Slowest relaxation of a stirred mixture of 3 species

N particles react by
2A ⇌ 2B, k = 3 forward, 3 back
A + B ⇌ 2C, k = 18 forward, 2 back
2B ⇌ B + C, k = 3 forward, 1 back
at rates k·nn′/N, or k·n(n − 1)/N for like reactants. Bound the master equation's least nonzero decay rate Δ, over all compositions, as N → ∞.

All bounds are rounded outwards (lower ones down, upper ones up). The percentage width comes from the printed bounds.

Write dp/dt = −Hp/N. Detailed balance holds at A:B:C = 1:1:3, so H is similar to a sum of positive terms hᵢⱼ, one for each pair of particles. Two particles: H = [[6,−6,0], [−6,12,−1], [0,−6,1]] on AA,BB,BC; H = [[18,−4], [−18,4]] on AB,CC; and H = 0 on any other pair. So a pair term has norm 22.

Upper bounds. The fractions obey a′ = −6a² − 18ab + 6b² + 2c², b′ = 6a² − 18ab − 9b² + bc + 2c², c′ = 36ab + 3b² − bc − 4c². Near an equilibrium, linear observables are eigenfunctions up to an error of order 1/√N, so each nonzero eigenvalue x of the linearized dynamics is at least Δ. Its matrix is minus the Jacobian. For example, by composition A:B:C,
1:1:3 has [[30,6,−12], [6,33,−13], [−36,−39,25]]/5, x(5x² − 88x + 318) = 0, so Δ ≤ (44 − √346)/5 ≤ 5.080.

Lower bounds. H² sums products of pair terms that coincide (≥ 0), share one particle (T) or are disjoint (R ≥ 0). If T + tR ≥ κH for n particles and some fixed t, averaging over the n-subsets of N particles gives T + tR(n − 3)/(N − 3) ≥ κH(N − 2)/(n − 2). For large N the left side is at most H², so Δ ≥ κ/(n − 2). For n = 3, κ is the least generalized eigenvalue away from the zero mode. On the class of connected states on which H acts:
AAA,AAB,AAC,ABB,ABC,ACC,BBB,BBC,BCC,CCC: H = [[18,0,0,−6,0,0,0,0,0,0], [0,42,0,0,0,−4,−18,0,0,0], [0,0,6,0,0,0,0,−6,0,0], [−18,0,0,48,−1,0,0,0,−4,0], [0,0,0,−6,19,0,0,0,0,−12], [0,−36,0,0,0,4,0,0,0,0], [0,−6,0,0,0,0,36,−2,0,0], [0,0,−6,0,0,0,−18,14,−2,0], [0,0,0,−36,0,0,0,−6,6,0], [0,0,0,0,−18,0,0,0,0,12]], T = [[216,0,0,−288,0,0,0,0,24,0], [0,1152,0,0,0,−96,−1080,24,0,0], [0,0,0,0,0,0,108,−12,0,0], [−864,0,0,1584,−54,0,0,24,−128,12], [0,0,0,−324,180,0,0,0,24,−108], [0,−864,0,0,0,72,648,0,0,0], [0,−360,12,0,0,24,882,−74,4,0], [0,72,−12,72,0,0,−666,80,−14,0], [648,0,0,−1152,36,0,108,−42,90,0], [0,0,0,108,−162,0,0,0,0,96]], κ = −11.73
That proves nothing.

Lower bounds on Δ as n grows. Knabe's version uses only the n-particle gap ε and the pair term's norm, and the other columns are κ/(n − 2):
n | largest matrix | gap ε of H ≥ | Knabe (ε − 22)/(n − 2) | t = 0 | t = 1 | t = 100 | seconds
3 | 10 | 0.2689 | none | fails (≈ −12) | fails (≈ −12) | fails (≈ −12) | 0.01
4 | 15 | 1.072 | none | fails (≈ −6.0) | fails (≈ −4.5) | fails (≈ −2.6) | 0.01
5 | 21 | 2.448 | none | fails (≈ −3.9) | fails (≈ −2.2) | 4.62 | 0.01
7 | 36 | 6.597 | none | fails (≈ −2.0) | fails (≈ −0.25) | 4.995 | 0.02
10 | 66 | 15.37 | none | fails (≈ −0.84) | 1.14 | 5.043 | 0.03
15 | 136 | 36.76 | 1.13 | fails (≈ −0.10) | 2.41 | 5.059 | 0.07
25 | 351 | 106.3 | 3.66 | 0.308 | 4.40 | 5.069 | 0.6

So 5.069 ≤ Δ ≤ 5.080, a width of 0.22% of the upper bound. A worst state (uncertified) at n = 25, t = 100 has mean composition 21:21:58%, against 20:20:60% for the best equilibrium above.